Pairing of 12 active spin-½ fermions in an evenly spaced ladder of 4-fold levels: quasi-spin bounds

The model keeps five levels at ε = 0, 1, 2, 3, 4 (in model units), with room for Ω = 2, 2, 2, 2, 2 time-reversed pairs. All 12 spin-½ fermions are paired (seniority 0). With p_j pairs in level j, and S₊ = Σ S_j₊ creating a pair in any state,
H = 2 p₂ + 4 p₃ + 6 p₄ + 8 p₅ − G S₊S₋, G = 0.6.
Bound the lowest energy E in this sector.

Bounds are rounded outwards (lower ones down, upper ones up), and the terms that go into them to the safe side. Gaps come from the printed numbers, unless stated otherwise.

The levels are quasi-spins 1, 1, 1, 1, 1, with S_j₊S_j₋ = p_j(Ω_j − p_j + 1). The Fermi sea p = (2, 2, 2, 0, 0) gives E ≤ 12 − 0.6·(2·1 + 2·1 + 2·1) = 8.4. The total quasi-spin is ≤ 5, so its Casimir gives S₊S₋ ≤ 6·5 = 30 and E ≥ 12 − 0.6·30 = −6. The state φ that attains 30 fills each level to 3/5, and has energy (3/5)·40 − 18 ≤ 6.00.

Schur complement. The state φ draws 6 of 10 places without replacement, so its energy variance is (6·4/9)·[240/10 − (40/10)²] ≤ 21.334. Orthogonal to φ the quasi-spin is ≤ 4, so S₊S₋ ≤ 5·4 and H ≥ 12 − 0.6·20 = 0. The lower root of (6 − E)(0 − E) = 21.334 gives E ≥ −2.51.

Pair vibrations (RPA). Close the lowest three levels, with six pairs and energy 12. Let b = S_j₋/√Ω_j above and S_j₊/√Ω_j below. Then b†b is at most the number of excitations and [b, b†] ≤ 1, so Bogoliubov's sum of squares for true bosons, if stable, still bounds H from below. Give the bosons the coupling 0.17, and bound the other 0.43 of G by the Casimir. The modes solve
2/z + 2/(z − 2) + 2/(z − 4) + 2/(6 − z) + 2/(8 − z) = 1/0.17.
At z = 4.823 the left side is at most 0.4147 + 0.7085 + 2.4302 + 1.6993 + 0.6296 < 1/0.17, so this chemical potential is stable, and the roots below that are ≤ 0.287, 2.373 and 4.823. Their shifts from the closed levels give the zero-point energy, so E ≥ 12 − (0.287 − 0) − (2.373 − 2) − (4.823 − 4) − 0.43·30 ≥ −2.39.

Two-level pieces. Write H as a sum of four pieces, each with one step of the spectrum and a share of G, so that E is at least the sum of their minima. With q pairs above level k, a piece is tridiagonal in q, for two quasi-spins that Perron–Frobenius makes maximal.
k | piece | quasi-spins | q | lowest ≥
1 | 2 q − 0.06 S₊S₋ | 1, 4 | 4 to 6 | 6.609
2 | 2 q − 0.18 S₊S₋ | 2, 3 | 2 to 6 | 0.530
3 | 2 q − 0.216 S₊S₋ | 3, 2 | 0 to 4 | −2.919
4 | 2 q − 0.144 S₊S₋ | 4, 1 | 0 to 2 | −3.042
Piece 1 has diagonal (6.68, 8.68, 10.92) and off-diagonal −0.06·(√40, 6). Shifted by −6.609, its pivots are 0.0710, 0.0428, 1.3 > 0.
Piece 2 has diagonal (1.48, 2.76, 4.76, 7.48, 10.92) and off-diagonal −0.18·(√48, √72, √60, √24). Shifted by −0.530, its pivots are 0.950, 0.593, 0.296, 0.377, 8.3 > 0.
Piece 4 has diagonal (−2.592, −1.168, 0.832) and off-diagonal −0.144·(6, √40). Shifted by 3.042, its pivots are 0.450, 0.215, 0.018 > 0.
Summing all four, E ≥ 1.17.

Barta. No off-diagonal element of H is positive, so E is at least the least local energy Hψ/ψ of any ψ > 0. With the amplitude Π x_j^p_j on each placement of the 6 pairs, Hψ/ψ = Σ 2ε_j p_j − G[6 + (Σ p_j/x_j)(Σ (Ω_j − p_j) x_j)]. For x = 1, 0.81, 0.64, 0.42, 0.32, the five lowest of the 45 fillings p and the highest are
(2, 2, 2, 0, 0): 12 − 0.6·(6 + 7.595·1.48) ≥ 1.65
(0, 0, 2, 2, 2): 36 − 0.6·(6 + 14.137·3.62) ≥ 1.69
(2, 0, 0, 2, 2): 28 − 0.6·(6 + 13.012·2.9) ≥ 1.75
(2, 2, 0, 2, 0): 16 − 0.6·(6 + 9.232·1.92) ≥ 1.76
(0, 1, 1, 2, 2): 34 − 0.6·(6 + 13.809·3.45) ≥ 1.81
(0, 2, 2, 0, 2): 28 − 0.6·(6 + 11.845·2.84) ≥ 4.21
So E ≥ 1.65.

The projected BCS state (S₁₊ + 0.77 S₂₊ + 0.55 S₃₊ + 0.37 S₄₊ + 0.26 S₅₊)⁶|0⟩/6! has a squared norm of about 0.318, the t⁶ coefficient of (1 + t)² (1 + 0.5929 t)² (1 + 0.3025 t)² (1 + 0.1369 t)² (1 + 0.0676 t)². It has ⟨p⟩ ≈ 1.75, 1.59, 1.30, 0.854, 0.504 and, from unrounded values, Σ 2ε_j⟨p_j⟩ ≤ 17.5479 and ⟨S₊S₋⟩ ≥ 24.855, so E ≤ 17.5479 − 0.6·24.855 ≤ 2.635. Barta's least and greatest local energies Hψ/ψ for a converged ψ > 0 (45 components, 20 ms) give 2.621 ≤ E ≤ 2.622, with ⟨p⟩ ≈ 1.75, 1.59, 1.30, 0.853, 0.509. That upper bound is a gain of 5.778 on the sea, of which this projected state misses 0.22%.

The column G = 0.6 gives the gap from each lower bound above to 2.622, as a share of that gain. The other two use their own gains, and retuned, unrounded bounds.
method | G = 0.15 | G = 0.6 | G = 2.4 | time
Casimir | 1794% | 149% | 24% | <1 ms
Schur | 1921% | 89% | 1.5% | <1 ms
bosons | 39% | 87% | 16% | 0.1 s
two-level pieces | 207% | 25% | 1.1% | 40 ms
Barta | 158% | 17% | 0.72% | 20 ms